A Delsarte–Yudin test of 14 mutually unbiased bases in dimension 13 as a ground state of 1/r⁴ on ℂP¹²

N = 182 pure states of a system with 13 levels act as classical particles. Unit vectors x and y have the distance r = √(1 − |⟨x,y⟩|²). The energy E sums 1/r⁴ over all 16471 pairs, and E₀ is its minimum. The candidate is all 14 mutually unbiased bases that are known to exist here.

Bounds are rounded outwards (lower ones down, upper ones up).

A vector is orthogonal to the 12 others of its basis, and has squared overlap 1/13 with the 169 in other bases.

With t = |⟨x,y⟩|², a pair has f(t) = 1/(1 − t)². The zonal polynomials of ℂP¹² are P₁ = (13t − 1)/12, P₂ = (105t² − 28t + 1)/78, P₃ = (680t³ − 360t² + 45t − 1)/364, … Decimals are calculated from unrounded values, and then rounded.
t | partners n | f | P₁ | P₂ | P₃
0 | 12 | 1 | −1/12 | 1/78 | −1/364
1/13 | 169 | 169/144 | 0 | −15/2197 | 352/199927
So E/N = ½ Σ n f = 30289/288. The candidate's structure factors S_k = 1 + Σ n P_k are S₁ = 0, S₂ = 0, S₃ = 1496/1183, so it's a 2-design. Any configuration's S_k are sums of squares, and for h = Σ c_k P_k,
2E/N = 182c₀ − h(1) + Σ n (f − h) + Σ_(k≥1) c_k S_k.
A bound needs h ≤ f and c₁, c₂, … ≥ 0.

Equality needs h to touch f at each of the candidate's values of t, tangentially except at 0. That takes degree 2, which the design's strength covers. The divided differences of f at 0, 1/13, 1/13 are
order 0: 1, 169/144, 169/144
order 1: 325/144, 2197/864
order 2: 3211/864
Newton's products expand as
t = 1/13 + (12/13) P₁
t(t − 1/13) = 6/1183 + (148/845) P₁ + (26/35) P₂
So h = 601/504 + (2953/1080) P₁ + (41743/15120) P₂. The slack f − h = (169/864)t(t − 1/13)²(25 − 19t)/(1 − t)² is nonnegative on [0, 1).

Hence E₀/N ≥ (182c₀ − h(1))/2 = (182 × 601/504 − 107/16)/2. Both slack sums vanish exactly on the candidate, so it is a ground state, and 105.17013 ≤ E₀/N ≤ 105.17014. Newton's products have no negative coefficient on P₁, P₂, …, so the proof works for every f with nonnegative derivatives: the candidate is universally optimal in Cohn and Kumar's sense.

Lower degrees give 105.04 (degree 1, contacts at 0.072).